Proving Temple's hypothesis for ¹Σ⁺, ³Σ⁺ and ³Π in NHe⁷⁺ at R = 0.4 bohr

Two electrons move in the continuum around fixed nuclei: N and He are a distance R apart, where R = 0.4. In atomic units Ĥ = h₁ + h₂ + 1/r₁₂, with h = −∇²/2 − 7/r_N − 2/r_He. Energies omit the nuclear repulsion, 14/0.4 = 35. The point group is C∞v, of whose rotations about the z axis only multiples of 45° are used to sort the states. In each of the sectors ¹Σ⁺ (totally symmetric), ³Σ⁺ and ³Π (transforming like x), the levels are E₀ ≤ E₁ ≤ …, with each multiplet counted once. How much repulsion must a bound on E₁ keep for Temple's inequality to bound E₀?

Bounds are rounded outwards (lower ones and ρ down, upper ones up). Gaps and widths come from the printed numbers, and the gaps are rounded up.

For a normalized ψ of K symmetrized correlated Gaussians, λ = ⟨Ĥ⟩ is an upper bound and r = (Ĥ − λ)ψ is the residual. If λ < ρ ≤ E₁, then (Ĥ − E₀)(Ĥ − ρ) ≥ 0, which gives Temple's E₀ ≥ λ − ‖r‖²/(ρ − λ). Even with half its kinetic energy, h is certified to stay above −55. So with T the electrons' kinetic energy and any s > 0, Ĥ + c ≥ (T + s)/2 for c = 110 + s/2. Dividing the product by Ĥ + c discounts the residual's short wavelengths, and gives the weighted bound E₀ ≥ λ − μ(ρ + c)/(ρ − λ) for a certified μ ≥ 2⟨r|(T + s)⁻¹|r⟩. Both norms are rounded up far enough to cover the rounding of λ.

The states of h below −3.5 are counted by the eigenvalues above 1 of its Birman–Schwinger kernel. Expanding that in 1300 Sturmians, with a bound on the rest, shows that eigenvalue number 15 is at most 0.87, so there are only 14: 6×σ + 3×π + δ. Gaussian orbitals |i⟩ approximate those, and 5×σ + 3×π + δ more, marked °, allow for correlation. Bounds on their residuals prove h ≥ Σ eᵢ|i⟩⟨i| − 3.5(1 − P), where P projects on all 27. These are the main ones used below, with their radius about the centre of charge, their mean inverse distance from each kind of centre (which shows where they sit) and their e:

orbital | √⟨r²⟩ | ⟨1/r_N⟩ | ⟨1/r_He⟩ | e
1σ | 0.255 | 6.99 | 2.62 | −29.577
2σ | 0.570 | 2.37 | 3.24 | −11.439
1π | 0.669 | 2.00 | 1.69 | −9.254
3σ | 0.844 | 1.91 | 1.24 | −8.463
4σ | 1.4 | 1.02 | 1.21 | −4.802
2π | 1.2 | 1.01 | 1.03 | −4.547
3π | 1.6 | 0.93 | 0.83 | −4.242
6σ | 1.8 | 0.89 | 0.67 | −3.977
7σ° | 1.2 | 1.60 | 2.48 | −1.560
4π° | 1.3 | 1.44 | 1.19 | −1.472
8σ° | 1.3 | 1.70 | 1.19 | −1.113
5π° | 0.78 | 2.19 | 2.32 | −0.179
9σ° | 0.81 | 2.23 | 3.66 | −0.082
10σ° | 0.43 | 4.85 | 3.32 | 14.234
6π° | 0.45 | 5.08 | 2.27 | 14.439
11σ° | 0.39 | 11.49 | 2.44 | 21.916

Without repulsion a configuration has its bare energy, the sum of its e. A state with an electron outside P is only known to lie above −29.577 − 3.5 = −33.077, a ceiling on every bound from these orbitals. Bazley's projection restores part of the repulsion: by Cauchy–Schwarz, 1/r₁₂ is at least the operator that is (Q r₁₂ Q)⁻¹ on a set Q of configurations and 0 elsewhere, so that replacement lowers every level. A bound is set either by an eigenvalue of the matrix inside Q or by something left outside. Q starts from the lowest two configurations. Each later step adds the lowest one outside if that holds the bound down, and otherwise the one that gains most at that step. The first few give a certificate: with their bare energies D on a diagonal and a rounded matrix M ≥ Q r₁₂ Q, completing squares in D + M⁻¹ − x leaves as many negative ones as there are eigenvalues below x. That is done with the exact M⁻¹ and shown rounded, without terms under 0.0005, and rounding M and x can leave it a little below the table's row for the same configurations. The conclusions use each table's last row, and not these short certificates. Each table also shows how far below λ the two bounds on E₀ fall with that ρ, rounded up.

¹Σ⁺ has 11·12/2 (σ⊗σ) + 6·7/2 (π⊗π) + 2·3/2 (δ⊗δ) = 90 configurations. With K = 128 (10 s), λ = −54.9220743, ‖r‖² = 12.7, s = 20, c = 120 and μ = 1.14×10⁻⁵.

added to Q | its bare energy | ρ set by | ρ | ρ − λ | Temple gap | weighted gap
nothing |  | 1σ 2σ | −41.02 | 13.9020743 | 0.914 | 0.0000648
(1σ)² | −29.577 − 29.577 = −59.154 | 1σ 2σ | −41.02 | 13.9020743 | 0.914 | 0.0000648
1σ 2σ | −29.577 − 11.439 = −41.016 | Q's matrix | −39.22 | 15.7020743 | 0.809 | 0.0000587
1σ 4σ | −29.577 − 4.802 = −34.379 | Q's matrix | −39.16 | 15.7620743 | 0.806 | 0.0000585
1σ 7σ° | −29.577 − 1.560 = −31.137 | Q's matrix | −39.07 | 15.8520743 | 0.802 | 0.0000583
1σ 10σ° | −29.577 + 14.234 = −15.343 | Q's matrix | −38.99 | 15.9320743 | 0.798 | 0.0000580
1σ 11σ° | −29.577 + 21.916 = −7.661 | Q's matrix | −38.96 | 15.9620743 | 0.796 | 0.0000579
all 90 |  | Q's matrix | −38.83 | 16.0920743 | 0.790 | 0.0000576

Dropping the repulsion already gives ρ > λ. For the first three, with x = −39.16:

rows of M | rows of M⁻¹, to four decimals | diagonal of D + M⁻¹ − x
0.312  −0.054  −0.019 | 3.2686  0.3361  0.0866 | −16.7254
−0.054  0.568  −0.166 | 0.3361  1.8602  0.2316 | 0.0042
−0.019  −0.166  1.361 | 0.0866  0.2316  0.7642 | 5.5452

The quadratic form is about −16.725(v₁ − 0.020v₂ − 0.005v₃)² + 5.546(v₃ + 0.042v₂)² + 0.0011v₂². Outside Q nothing is below 1σ 3σ at −38.040, so E₁ ≥ −39.16.

³Σ⁺ has 11·10/2 (σ⊗σ) + 6·5/2 (π⊗π) + 2·1/2 (δ⊗δ) = 71 configurations. With K = 256 (33 s), λ = −39.178072, ‖r‖² = 8.61, s = 20, c = 120 and μ = 2.30×10⁻⁵.

added to Q | its bare energy | ρ set by | ρ | ρ − λ | Temple gap | weighted gap
nothing |  | 1σ 3σ | −38.04 | 1.138072 | 7.57 | 0.001657
1σ 2σ | −29.577 − 11.439 = −41.016 | 1σ 3σ | −38.04 | 1.138072 | 7.57 | 0.001657
1σ 3σ | −29.577 − 8.463 = −38.040 | Q's matrix | −36.79 | 2.388072 | 3.61 | 0.000802
1σ 6σ | −29.577 − 3.977 = −33.554 | Q's matrix | −36.75 | 2.428072 | 3.55 | 0.000789
1σ 8σ° | −29.577 − 1.113 = −30.690 | Q's matrix | −36.70 | 2.478072 | 3.48 | 0.000774
1σ 11σ° | −29.577 + 21.916 = −7.661 | Q's matrix | −36.68 | 2.498072 | 3.45 | 0.000768
1σ 9σ° | −29.577 − 0.082 = −29.659 | Q's matrix | −36.67 | 2.508072 | 3.44 | 0.000765
all 71 |  | Q's matrix | −36.62 | 2.558072 | 3.37 | 0.000750

Dropping the repulsion already gives ρ > λ. For the first three, with x = −36.748:

rows of M | rows of M⁻¹, to four decimals | diagonal of D + M⁻¹ − x
0.629  −0.038  −0.007 | 1.5949  0.0804  0.0174 | −2.6731
−0.038  0.802  −0.223 | 0.0804  1.2990  0.1739 | 0.0070
−0.007  −0.223  1.669 | 0.0174  0.1739  0.6225 | 3.8165

The quadratic form is about 3.816(v₃ + 0.005v₁ + 0.046v₂)² − 2.673(v₁ − 0.030v₂)² + 0.0015v₂². Outside Q nothing is below 1σ 4σ at −34.379, so E₁ ≥ −36.748.

³Π has 11·6 (σ⊗π) + 6·2 (π⊗δ) = 78 configurations. With K = 256 (52 s), λ = −37.119861, ‖r‖² = 9.16, s = 20, c = 120 and μ = 2.31×10⁻⁵. This ψ also reaches ³Φ, which Bazley's bound puts above −33.077.

added to Q | its bare energy | ρ set by | ρ | ρ − λ | Temple gap | weighted gap
nothing |  | 1σ 2π | −34.13 | 2.989861 | 3.07 | 0.000664
1σ 1π | −29.577 − 9.254 = −38.831 | 1σ 2π | −34.13 | 2.989861 | 3.07 | 0.000664
1σ 2π | −29.577 − 4.547 = −34.124 | 1σ 3π | −33.82 | 3.299861 | 2.78 | 0.000604
1σ 3π | −29.577 − 4.242 = −33.819 | Q's matrix | −33.29 | 3.829861 | 2.40 | 0.000523
1σ 5π° | −29.577 − 0.179 = −29.756 | Q's matrix | −33.24 | 3.879861 | 2.37 | 0.000517
1σ 4π° | −29.577 − 1.472 = −31.049 | Q's matrix | −33.21 | 3.909861 | 2.35 | 0.000513
1σ 6π° | −29.577 + 14.439 = −15.138 | Q's matrix | −33.21 | 3.909861 | 2.35 | 0.000513
all 78 |  | Q's matrix | −33.20 | 3.919861 | 2.34 | 0.000512

Dropping the repulsion already gives ρ > λ. For the first three, with x = −33.283:

rows of M | rows of M⁻¹, to four decimals | diagonal of D + M⁻¹ − x
0.679  −0.051  −0.188 | 1.5300  0.0572  0.1912 | −4.0180
−0.051  1.190  0.052 | 0.0572  0.8438  −0.0222 | 0.0028
−0.188  0.052  1.489 | 0.1912  −0.0222  0.6965 | 0.1605

The quadratic form is about −4.018(v₁ − 0.014v₂ − 0.048v₃)² + 0.170(v₃ − 0.115v₂)² + 0.0013v₂². Outside Q nothing is below the ceiling at −33.077, so E₁ ≥ −33.283.

Below, E₀ is enclosed by λ and the smallest gap. Separate Ritz calculations bound E₁ from above. The width of E₀'s enclosure is given relative to the ionization energy (the ion's ground energy, from a separate trial function, less this level's upper bound: −29.575 + 54.922 = 25.347 for ¹Σ⁺, −29.575 + 39.178 = 9.603 for ³Σ⁺, −29.575 + 37.119 = 7.544 for ³Π).

sector | leading configurations of E₀ → E₁ (uncertified) | E₀ | width | E₁ | E₁ − E₀
¹Σ⁺ | (1σ)² (over 99%) → 1σ 2σ (98%) | [−54.9221319, −54.9220743] | 0.00023% | [−38.83, −38.714] | [16.092, 16.209]
³Σ⁺ | 1σ 2σ (99%) → 1σ 3σ (99%) | [−39.178822, −39.178072] | 0.0078% | [−36.62, −36.599] | [2.558, 2.580]
³Π | 1σ 1π (99%) → 1σ 2π (99%) | [−37.120373, −37.119861] | 0.0068% | [−33.2, −33.136] | [3.919, 3.985]

The second Ritz value of ψ's Gaussians, −38.486 in ¹Σ⁺ and −33.048 in ³Π, is above E₁ and would be a false ρ. The lowest triplet is ³Σ⁺, as the same methods give ³Π ≥ −37.120373, ³Δ ≥ −33.080 and at least −33.077 in every other sector.